Order of two Bloch levels at Γ in a face-centred cubic lattice with space group Fm3̄m

A particle in the infinite continuum has H = −∇² + V, with

V = −1.5 C₁
C₁ = cos x cos y cos z

Lengths are in units of a/2π and energies of (2πħ/a)²/2m, for a cube of side a. Reciprocal vectors G = (h, j, l) have integer entries that are all even or all odd, and |G|² = h² + j² + l².

At Bloch vector k = (0, 0, 0), sector A is even under (x, y, z) → (z, y, x) and (x, −y, z), and odd under (−z, y, −x). Sector B is even under (z, y, x) and (x, −y, z), and odd under (x, y, −z). Bound their lowest levels, E_A and E_B, and Δ = E_B − E_A.

Bounds are rounded outwards (lower ones down, upper ones up). Percentages and bounds on Δ come from the printed numbers.

Term by term, V ≥ v = −(1.5×1) = −1.5.

Sector A has symmetrized waves of kinetic energy 3, 4, 8, …, of which seven are needed.

function | kinetic energy t | mean square
f₁ = sin(x + z) cos y | 3 | 1/4
f₂ = sin 2x + sin 2z | 4 | 1
f₃ = sin 2x cos 2y + cos 2y sin 2z | 8 | 1/2
f₄ = sin(2x + 2z) | 8 | 1/2
f₅ = sin(3x + z) cos y + sin(x + 3z) cos y | 11 | 1/2
f₆ = sin(3x − z) cos y − sin(x − 3z) cos y | 11 | 1/2
f₇ = sin(2x + 2z) cos 2y | 12 | 1/4

C₁f₁ = (1/8) f₂ + (1/8) f₃ + (1/8) f₄ + (1/8) f₇
Vf₁ = −0.1875 f₂ − 0.1875 f₃ − 0.1875 f₄ − 0.1875 f₇
C₁f₂ = (1/2) f₁ + (1/4) f₅ + (1/4) f₆
Vf₂ = −0.75 f₁ − 0.375 f₅ − 0.375 f₆

So f₁ has energy θ = 3, and squared couplings (after normalization) w₂ = 0.1875²×4 = 0.140625, w₃ = 0.1875²×2 = 0.0703125, w₄ = 0.1875²×2 = 0.0703125 and w₇ = 0.1875² = 9/256. Orthogonal to f₁ and f₂, H ≥ t + v ≥ 8 − 1.5 = 6.5. So E = 2.834 is a lower bound if the Schur complement of H − E on f₁ and f₂ is nonnegative. Each other function lowers that by at most the product of its couplings over t + v − E, which leaves 1/4 × [[a, b], [b, c]], with
a = 0.166 − 0.140625/3.666 − (9/256)/7.666 ≥ 0.123
c = 4.664 − 0.5625/6.666 ≥ 4.5796
b = −0.75
As a > 0 and ac ≥ b², E_A ≥ 2.834. From above, f₁ + u f₂ has energy (3 − 1.5 u + 16 u²)/(1 + 4 u²), and u = 0.17 gives E_A ≤ 2.876.

Sector B starts at t = 3, 8, 11, …, of which five are needed.

function | t | mean square
g₁ = sin x cos y sin z | 3 | 1/8
g₂ = sin 2x sin 2z | 8 | 1/4
g₃ = sin 3x cos y sin z + sin x cos y sin 3z | 11 | 1/4
g₄ = sin 2x cos 2y sin 2z | 12 | 1/8
g₅ = sin 3x cos y sin 3z | 19 | 1/8

C₁g₁ = (1/8) g₂ + (1/8) g₄
Vg₁ = −0.1875 g₂ − 0.1875 g₄
C₁g₂ = (1/4) g₁ + (1/4) g₃ + (1/4) g₅
Vg₂ = −0.375 g₁ − 0.375 g₃ − 0.375 g₅

Here θ = 3, and w₂ = 0.1875²×2 = 0.0703125 and w₄ = 0.1875² = 9/256. Keeping g₁ and g₂, with E = 2.9812 below 11 − 1.5:
a = 0.0188 − (9/256)/7.5188 ≥ 0.01412
c = 10.0376 − 0.28125/6.5188 − 0.140625/14.5188 ≥ 9.98476
b = −0.375
As a > 0 and ac ≥ b², E_B ≥ 2.9812. From above, g₁ + u g₂ has energy (3 − 0.75 u + 16 u²)/(1 + 2 u²), and u = 0.037 gives E_B ≤ 2.9860.

So far 0.1052 ≤ Δ ≤ 0.152, which already puts A lower. Now let P project on a sector's n functions of least kinetic energy, listed above or not. Ritz's upper bound ignores the rest. Schur's lower bound keeps the couplings to them, but lowers V to −1.5 among them. Aronszajn's lowers W = V + 1.5 ≥ 0 to WP(PWP)⁻¹PW, and also bounds the second level, which Temple's inequality needs.

sector | n | Ritz (upper) | Schur | Aronszajn | Temple | (upper − best lower)/splitting | time
A | 1 | 3.00 | 2.29 | 2.36 | 1.23 | 464% | 4 ms
A | 4 | 2.8504 | 2.8430 | 2.8432 | 2.8083 | 5.2% | 4 ms
A | 9 | 2.844216 | 2.844171 | 2.844171 | 2.843693 | 0.033% | 3 ms
A | 23 | 2.84417496 | 2.84417494 | 2.84417494 | 2.84417472 | 1.5×10⁻⁵% | 4 ms
B | 1 | 3.000 | 2.975 | 2.975 | 2.970 | 18% | 3 ms
B | 4 | 2.9860 | 2.9812 | 2.9812 | 2.9787 | 3.5% | 3 ms
B | 10 | 2.98198496 | 2.98198426 | 2.98198426 | 2.98198182 | 0.00051% | 3 ms

Hence 0.13780930 ≤ Δ ≤ 0.13781002, and A is lower. Among all the levels at this k (uncertified), E_A is shared by bands 3 to 5 and E_B is shared by bands 6 to 8.

First-order perturbation theory gives Δ = 0, missing the splitting. Second order gives 3 − 0.140625/1 − 0.140625/5 − (9/256)/9 ≈ 2.8273438 for A, which is provably too low, by about 12% of |Δ|. For B it gives 3 − 0.0703125/5 − (9/256)/9 ≈ 2.9820313, which is provably too high, by about 0.034% of |Δ|.

Against E_B ≈ 2.981984, at n = 4 the Ritz value, 2.985928, is 0.003944 too high and the Schur bound, 2.981210, is 0.000774 too low. The omitted part of the state has mean kinetic energy 12.02 and mean potential −0.03 (uncertified), where the bound assumes −1.5. Giving every omitted function the least of their kinetic energies, 12, makes the Schur bound 2.981197, which changes its error by under 5%.